Bounding an observable with 2-RDM conditions: 6 electrons in 6 orbitals of the singlet C=[SiH][C]N with its Si–H7 bond stretched to 1.70 Å

The singlet C₂H₅NSi (SMILES C=[SiH][C]N, with its heavy atoms numbered from the left), with its Si–H7 bond stretched from 1.46 to 1.70 Å. Bond lengths in Å: C1–Si 1.76; C1–H5 1.08. We keep 6 electrons in 6 localized RHF/6-31G* orbitals, and freeze the other 32. Filled in the mean field: 1 = σ(C1–H5), 2 = σ(Si–H7), 3 = π(C1–Si). Empty: 4 = π*(C1–Si), 5 = σ*(Si–H7), 6 = σ*(C1–H5).

H = Σ h_pq E_pq + ½ Σ (pq|rs)(E_pq E_rs − δ_qr E_ps), where E_pq = a_p†a_q + b_p†b_q, and a and b annihilate up and down electrons. Our bounds are for this finite model, defined by these rounded integrals, with h_pq = h_qp, (pq|rs) = (qp|rs) = (rs|pq) and all others zero. Repulsion integrals under 4 were replaced by their mean field. All energies are in millihartree.
h11 = −2426, h22 = −1867, h33 = −1824, h44 = −1624, h55 = −1389, h66 = −1508, h12 = −8, h13 = −4, h14 = −4, h15 = 30, h16 = −142, h23 = −1, h25 = −57, h34 = −204, h35 = −17, h36 = 6, h45 = −7, h46 = 14, h56 = −21
(11|11) = 692, (11|22) = 185, (11|33) = 356, (11|44) = 342, (11|55) = 200, (11|66) = 642, (22|22) = 534, (22|33) = 233, (22|44) = 265, (22|55) = 484, (22|66) = 181, (33|33) = 371, (33|44) = 358, (33|55) = 253, (33|66) = 351, (44|44) = 371, (44|55) = 282, (44|66) = 339, (55|55) = 475, (55|66) = 197, (66|66) = 648
(13|13) = 20, (14|14) = 21, (16|16) = 155, (23|23) = 7, (24|24) = 16, (25|25) = 124, (34|34) = 106, (35|35) = 8, (36|36) = 12, (45|45) = 18, (46|46) = 15
(11|14) = 4, (11|15) = −21, (11|25) = 23, (11|34) = 129, (11|35) = 7, (11|36) = −5, (11|45) = 5, (11|56) = −7, (22|16) = 12, (22|25) = −61, (22|34) = −52, (22|45) = −4, (22|56) = −6, (33|15) = −4, (33|16) = 66, (33|25) = 39, (33|34) = 59, (33|35) = 4, (44|15) = −5, (44|16) = 69, (44|25) = 46, (44|34) = 38, (44|35) = 4, (55|16) = 20, (55|25) = −56, (55|34) = −47, (55|45) = −4, (55|56) = −5, (66|14) = 4, (66|15) = −18, (66|16) = −15, (66|25) = 22, (66|34) = 127, (66|35) = 6, (66|36) = −4, (66|45) = 5, (66|56) = −6
(13|14) = 20, (13|16) = −4, (13|36) = 13, (13|46) = 15, (14|36) = 13, (14|46) = 16, (15|34) = −6, (16|25) = 7, (16|34) = 41, (16|56) = −6, (23|24) = −10, (23|35) = 6, (23|45) = −10, (24|35) = −9, (24|45) = 15, (25|34) = −11, (34|45) = 5, (35|45) = −10, (36|46) = 13

We want two-sided bounds on A = s4, the probability that π*(C1–Si) is singly occupied, in the lowest singlet. Which conditions matter for it? The variational 2-RDM (two-electron reduced density matrix) lower bound, or bootstrap, is a semidefinite program. Its unknowns are the one- and two-body moments (expectation values), and it minimizes ⟨H⟩ under conditions that the true state meets. The moments that it finds, the minimizer, need not be those of any state. They can be taken real, and averaged over spin rotations. We start with the sum rules ⟨N⟩ = 6, ⟨E_pq N⟩ = 6⟨E_pq⟩ and ⟨S²⟩ = 0, and with ⟨O†O⟩ ≥ 0 for every O that removes two electrons (the P condition), adds two (Q) or moves one (G). To bound A, we minimize ⟨A⟩ or ⟨−A⟩ instead, with the ceiling ⟨H⟩ ≤ −7651.00, which is just above the energy of the trial state. At each step we try further conditions, going on to larger ones, up to a limit, if none gains much. We shortlist them by their results, and from that list keep the cheapest that narrows the range at least two thirds as much as the best. Tables also give the gain in the energy bound.

For orbital 1, say, α1 = a1†a1, β1 = b1†b1, α1′ = 1 − α1, n1 = E11, m1 = 2 − n1, S1 is its spin, and z1 and s1 project on zero and single occupation. A configuration lists the number of electrons in each orbital. We compare with a trial state, here the lowest singlet eigenvector, at −7651.008. Its main configurations, with their weights rounded down, are 222000 92.9%, 220200 4.4%, 202020 1.3%, 022002 0.68%, 121101 0.23%, 211110 0.15%. Numbers are computed in floating point unless they are called proved. Proved bounds are rounded outwards. Unproved energies and gains can be off by 1 in their last digit, as we round them so that they add up. Working uses the printed numbers, an expectation value given without working uses the unrounded moments, and a 0 may be a small number rounded.

The trial state has ⟨A⟩ = 0.00424. Adding λA to H, made Hermitian, would change its energy by λ⟨A⟩ − ½χλ² to second order, with χ = 0.0113 per hartree. So actual states with a small extra energy g can shift ⟨A⟩ by about √(2χg). P, Q and G bound the energy by −7654.289, which is g = 3.289 below the ceiling, and that suggests a range of ±0.00862. Diagonalizing H + λA for all λ shows that actual singlet states within that g shift it by −0.00422 and +0.01548 at most.

Step 1. The range is 0.00000 to 0.02498, a width of 0.02498. We always look at the end that is further from the trial state's value. Here that is the upper end, the minimizer of ⟨−A⟩. We show a few of the moments, rounded, in units of 10⁻⁴. We mostly pick ones that differ a lot from the trial state's, or that A or a test below depends on.
moment | meaning | trial state | minimizer
s4 | π*(C1–Si) singly occupied | 42 | 250
m2m3 | holes in σ(Si–H7) times holes in π(C1–Si) | 43 | 279
m3n5 | holes in π(C1–Si) times electrons in σ*(Si–H7) | 44 | 290
n4n6 | electrons in π*(C1–Si) times electrons in σ*(C1–H5) | 40 | 215
S4·S6 | spin correlation of π*(C1–Si) and σ*(C1–H5) | −16 | −59
E43 | an electron from π(C1–Si) to π*(C1–Si) | −176 | −359
E41E63 | electrons from σ(C1–H5) to π*(C1–Si) and from π(C1–Si) to σ*(C1–H5) | −212 | −656
Against the trial state, the minimizer changes the terms of H that move no electrons by +10.80. Among the others, it saves most on moving two electrons from σ(C1–H5) and π(C1–Si) to π*(C1–Si) and σ*(C1–H5) (−2.41), then an electron from π(C1–Si) to π*(C1–Si) (−1.84), then two electrons from σ(Si–H7) and π(C1–Si) to π*(C1–Si) and σ*(Si–H7) (−1.56).
With K = n4 + n5 + n6 electrons excited, ⟨K(K − 1)⟩/⟨K⟩ would be 1 for double excitations alone. It is 1.07 in the trial state and 1.61 in the minimizer, whose excitations come in larger bunches.

In the first two steps we search separately for broken equations ⟨[H, E_pq]⟩ = 0, and may reserve a numbered test for one of them, even if other kinds of test promise more. To find the other numbered tests, we scan thousands of simple inequalities at the minimizer, and pick a few that it breaks, favouring short ones with a large estimated gain.

(1) An eigenstate's energy doesn't change to first order when π(C1–Si) is rotated into π*(C1–Si), so ⟨[H, E43]⟩ = 0. We write out the commutator's largest terms, with the moments as plain numbers, and add the others last.
⟨[H, E43]⟩ = ⟨425 E43 − 21 E43² − 58 m3 + 118 z3 − 238 m1 + 241 n6 + 39 n4 + …⟩ = 425(−0.0359) − 21(−0.4122) − 58(0.1151) + 118(0.0526) − 238(0.0216) + 241(0.0202) + 39(0.1179) + (−7.87) ≈ −10.61, which is impossible.

(2) The spin of π*(C1–Si) can couple to σ*(C1–H5) only while that holds one electron, and S4·S6 is −¾ in a singlet and ¼ in a triplet. So S4·S6 ≥ −¾ s6.
⟨¾ s6 + S4·S6⟩ = ¾(30) + (−59) = −36.5, which is impossible. The trial state gives 2.8.

(3) The spin of σ*(C1–H5) can't pair fully with σ(C1–H5) and π*(C1–Si) at once. They have spin j ≤ 1, and its product with a spin ½ is at least −(j + 1)/2. So S6·(S1 + S4) ≥ −s6.
⟨s6 + S1·S6 + S4·S6⟩ = 30 + (−5) + (−59) = −34, which is impossible. The trial state gives 1.7.

Erdahl's T1 condition is ⟨O†O + OO†⟩ ≥ 0 for any sum O of products of three annihilators. The three-body terms cancel. T2 is like T1, but for products of a creator followed by two annihilators. T2′ extends T2 by letting each of its two squares add its own single annihilators, on any of the same orbitals, to O. Three sets in braces give the orbitals for each of O's three factors. Doublet or quartet limits O to that spin. We can ask that a few orbitals have a positive reduced density matrix, with only the electron numbers and spins that the other orbitals can complete. Its higher moments are new unknowns, shared with any other condition on those orbitals. A triangle inequality says that the probabilities of an occupation pattern on three spin orbitals and of its opposite have a nonnegative sum. The Brillouin conditions are ⟨[H, E_pq]⟩ = 0, which holds in any eigenstate.
A condition's cost is its number of Lagrange multipliers: one for an equation or inequality, and r(r + 1)/2 for each spin block with r rows, which makes 2034 for P, Q and G.
To search for good orbitals for a type of condition, we estimate the gains of many choices for the end that we look at, solve with up to three of the most promising, and list the best for that end. Other candidates may just take the orbitals of a numbered test. In all we solve with 14 conditions, and list 10. From a long list like this one we also drop some at random, but never the best of all for that end.
condition | cost | energy gain | least ⟨A⟩ | greatest ⟨A⟩ | width
(1) alone | 1 | 0.000 | 0.00000 | 0.02468 | 0.02468
(3) alone | 1 | 0.016 | 0.00000 | 0.02339 | 0.02339
Brillouin conditions | 15 | 0.000 | 0.00000 | 0.02468 | 0.02468
density matrix of {4,6} | 15 | 0.000 | 0.00000 | 0.02333 | 0.02333
(2) for every choice of orbitals | 30 | 0.035 | 0.00000 | 0.02293 | 0.02293
quartet T2 on {2,5}†{2,4,5}{3,4,5} | 78 | 0.620 | 0.00000 | 0.02009 | 0.02009
T1 on {1,4}{4,6}{1,3,4} | 101 | 0.695 | 0.00000 | 0.01803 | 0.01803
T2′ on {2,3,4}†{2}{4,5} | 231 | 0.793 | 0.00000 | 0.02087 | 0.02087
density matrices of {1,4,6}, {2,4,6} and {3,4,6} | 315 | 0.718 | 0.00000 | 0.01905 | 0.01905
all triangle inequalities | 440 | 0.069 | 0.00000 | 0.02182 | 0.02182
The Brillouin conditions close 0% of the energy gap, and 1% of the range. We keep quartet T2 on {2,5}†{2,4,5}{3,4,5}.

Step 2. We look at the upper end, the minimizer of ⟨−A⟩.
moment | meaning | trial state | minimizer
s4 | π*(C1–Si) singly occupied | 42 | 201
m3n4 | holes in π(C1–Si) times electrons in π*(C1–Si) | 1882 | 2063
S3·S4 | spin correlation of π(C1–Si) and π*(C1–Si) | −6 | −66
S3·S6 | spin correlation of π(C1–Si) and σ*(C1–H5) | 5 | 33
E41E63 | electrons from σ(C1–H5) to π*(C1–Si) and from π(C1–Si) to σ*(C1–H5) | −212 | −535
⟨K(K − 1)⟩/⟨K⟩ is 1.62, against 1.07 in the trial state.

(4) W = S4·S6 − 2 S3·S6 vanishes unless σ*(C1–H5) has an unpaired electron. If only orbital 4 has one too, W ≥ −¾, and if only 3 has, W ≥ −½. If both have, W is −¼ in the quartet and ¼ ± ½√7 in the doublets. So, rounding down, W ≥ −(9/8) s6.
⟨(9/8) s6 + S4·S6 − 2 S3·S6⟩ = (9/8)(28) + (−44) − 2(33) = −78.5, which is impossible. The trial state gives 2.6.

(5) X = α4 + β4 − α3′ takes integer values, so X(X − 1) ≥ 0.
⟨½X(X − 1)⟩ = ⟨α3′ − α3′α4 − α3′β4 + α4β4⟩ = 550 − 538 − 494 + 464 = −18, which is impossible. The trial state gives 2.7.

Braces limit O to some orbitals. The stability condition is ⟨[O†, [H, O]]⟩ ≥ 0 for every combination O of the E_pq, which keeps N and S and so can't lower the energy.
We solve with 17 conditions, and list 10.
condition | cost | energy gain | least ⟨A⟩ | greatest ⟨A⟩ | width
(5) alone | 1 | 0.000 | 0.00000 | 0.01923 | 0.01923
Brillouin conditions | 15 | 0.004 | 0.00000 | 0.01969 | 0.01969
(5) for every choice of orbitals | 30 | 0.006 | 0.00000 | 0.01923 | 0.01923
T2 on {4,5,6}†{6}{1,3} | 99 | 0.187 | 0.00000 | 0.01781 | 0.01781
density matrix of {3,4,6} | 105 | 0.205 | 0.00000 | 0.01747 | 0.01747
T1 on {1,4}{1,3,4}{3,4,6} | 146 | 1.118 | 0.00000 | 0.01465 | 0.01465
T1 on {1,3,4,6} | 220 | 1.407 | 0.00000 | 0.01307 | 0.01307
T2′ on {3,4,5,6}†{6}{1,3} | 387 | 0.308 | 0.00000 | 0.01675 | 0.01675
all triangle inequalities | 440 | 0.096 | 0.00000 | 0.01889 | 0.01889
stability condition | 666 | 0.000 | 0.00000 | 0.02009 | 0.02009
We keep T1 on {1,4}{1,3,4}{3,4,6}.

Step 3. We look at the upper end, the minimizer of ⟨−A⟩.
moment | meaning | trial state | minimizer
s4 | π*(C1–Si) singly occupied | 42 | 146
m1n5 | holes in σ(C1–H5) times electrons in σ*(Si–H7) | 6 | 178
n5n6 | electrons in σ*(Si–H7) times electrons in σ*(C1–H5) | 6 | 179
E41E63 | electrons from σ(C1–H5) to π*(C1–Si) and from π(C1–Si) to σ*(C1–H5) | −212 | −441
E61E15 | electrons from σ(C1–H5) to σ*(C1–H5) and from σ*(Si–H7) to σ(C1–H5) | −1 | −52
⟨K(K − 1)⟩/⟨K⟩ is 1.44, against 1.07 in the trial state.

(6) This tests the amplitude for moving an electron from σ*(Si–H7) to σ*(C1–H5) with the T1 operators u = a1a6b6, v = a1a5b6 and w = b1a5a6, writing (u,v) for ⟨u†v + vu†⟩.
(u,u) = ⟨α1α6β6 + α1′α6′β6′⟩ = ⟨α1′ − α1′α6 − α1′β6 + α6β6⟩ = 99 − 90 − 85 + 76 = 0
(v,v) = ⟨α1α5β6 + α1′α5′β6′⟩ = ⟨α1′ − α1′α5 − α1′β6 + α5β6⟩ = 99 − 48 − 85 + 42 = 8
(w,w) = ⟨β1α5α6 + β1′α5′α6′⟩ = ⟨β1′ − β1′α5 − β1′α6 + α5α6⟩ = 99 − 41 − 85 + 47 = 20
(u,v) = ⟨−a6†a5α1′ + a6†a5β6⟩ = −(−9) + 2 = 11
(u,w) = ⟨a1†b6†b1a5⟩ = −17
(v,w) = ⟨−a1†b6†b1a6⟩ = −5
For O = 3u − v + w, (O,O) = 9(0) + 8 + 20 − 6(11) + 6(−17) − 2(−5) = −130, which is impossible. The trial state gives 33.

We solve with 13 conditions, and list 7.
condition | cost | energy gain | least ⟨A⟩ | greatest ⟨A⟩ | width
Brillouin conditions | 15 | 0.025 | 0.00012 | 0.01352 | 0.01340
(6) for every choice of orbitals | 120 | 0.052 | 0.00000 | 0.01396 | 0.01396
quartet T2 on {1,3,4,6}†{1,5}{4,5,6} | 210 | 0.119 | 0.00000 | 0.01290 | 0.01290
density matrices of {1,5,6} and {2,3,5} | 210 | 0.503 | 0.00000 | 0.01193 | 0.01193
T1 on {3,6}{4,6}{1,3,5} | 218 | 0.312 | 0.00001 | 0.01239 | 0.01238
T1 on {1,4,5,6} | 220 | 0.296 | 0.00000 | 0.01237 | 0.01237
stability condition | 666 | 0.000 | 0.00000 | 0.01465 | 0.01465
We keep the density matrices of {1,5,6} and {2,3,5}.

Step 4. We look at the upper end, the minimizer of ⟨−A⟩. The unit is now 10⁻⁵.
moment | meaning | trial state | minimizer
s4 | π*(C1–Si) singly occupied | 424 | 1193
m1n5 | holes in σ(C1–H5) times electrons in σ*(Si–H7) | 63 | 804
m1n6 | holes in σ(C1–H5) times electrons in σ*(C1–H5) | 3184 | 3418
m2n5 | holes in σ(Si–H7) times electrons in σ*(Si–H7) | 5723 | 6221
E41E63 | electrons from σ(C1–H5) to π*(C1–Si) and from π(C1–Si) to σ*(C1–H5) | −2120 | −4556

(7) This tests the amplitude for moving a pair from σ(C1–H5) to π(C1–Si) with the T1 operators u = a1b1a6, v = a3b3a6 and w = a1b1a5.
(u,u) = ⟨α1β1α6 + α1′β1′α6′⟩ = ⟨α6 + α1′β1′ − α1′α6 − β1′α6⟩ = 975 + 781 − 882 − 827 = 47
(v,v) = ⟨α3β3α6 + α3′β3′α6′⟩ = ⟨α6 + α3′β3′ − α3′α6 − β3′α6⟩ = 975 + 4728 − 252 − 283 = 5168
(w,w) = ⟨α1β1α5 + α1′β1′α5′⟩ = ⟨α5 + α1′β1′ − α1′α5 − β1′α5⟩ = 1685 + 781 − 213 − 189 = 2064
(u,v) = ⟨a3†b3†b1a1⟩ = 533
(u,w) = ⟨a6†a5 − a6†a5α1′ − a6†a5β1′⟩ = 174 − (−13) − 43 = 144
(v,w) = 0
For O = 20u − 2v − w, (O,O) = 400(47) + 4(5168) + 2064 − 80(533) − 40(144) + 4(0) = −6864, which is impossible. The trial state gives 6792.

(8) X = α2′ + β2′ + α6 − α5 − β5 takes integer values, so X(X − 1) ≥ 0.
⟨½X(X − 1)⟩ = ⟨α5 + β5 + α2′β2′ − α2′α5 − β2′α5 − α2′β5 − β2′β5 + α2′α6 + β2′α6 + α5β5 − α5α6 − β5α6⟩ = 1685 + 1685 + 1452 − 1522 − 1588 − 1588 − 1522 + 134 + 117 + 1436 − 172 − 164 = −47, which is impossible. The trial state gives 19.9.

We solve with 21 conditions, and list 10.
condition | cost | energy gain | least ⟨A⟩ | greatest ⟨A⟩ | width
(7) with any coefficients | 6 | 0.009 | 0.00001 | 0.01175 | 0.01174
Brillouin conditions | 15 | 0.014 | 0.00021 | 0.01112 | 0.01091
(8) for every choice of orbitals | 60 | 0.000 | 0.00000 | 0.01192 | 0.01192
density matrix of {2,5,6} | 105 | 0.060 | 0.00001 | 0.01155 | 0.01154
T1 on {1,3,5,6} | 220 | 0.088 | 0.00002 | 0.01123 | 0.01121
quartet T2 on {1,3,4,6}†{1,4,5,6}{3,4,5,6} | 820 | 0.184 | 0.00076 | 0.01037 | 0.00961
density matrix of {1,3,4,6} | 860 | 0.533 | 0.00130 | 0.00900 | 0.00770
density matrices of {1,3,4,5} and {1,3,4,6} | 1720 | 0.626 | 0.00143 | 0.00810 | 0.00667
all of T1 | 2695 | 0.803 | 0.00232 | 0.00721 | 0.00489
quartet T2 on {1,3,4,5,6}†{1,3,4,5,6}{2,3,4,5,6} | 2850 | 0.670 | 0.00201 | 0.00830 | 0.00629
We keep the density matrices of {1,3,4,5} and {1,3,4,6}.

For comparison, we add whole conditions to P, Q and G in place of ours.
condition | cost | energy gap | width | width with the Brillouin conditions too
all of T1 | 2695 | 0.238 | 0.00489 | 0.00451
all of T2′ | 30201 | 0.028 | 0.00186 | 0.00172

For the conditions that we kept, the Lagrange multipliers write A and −A as constants plus terms with nonnegative expectation values (sum-of-squares certificates, too long to print). Rounding them and the trial state, checking in exact arithmetic and rounding the result outwards proves 0.00142 ≤ ⟨A⟩ ≤ 0.00811.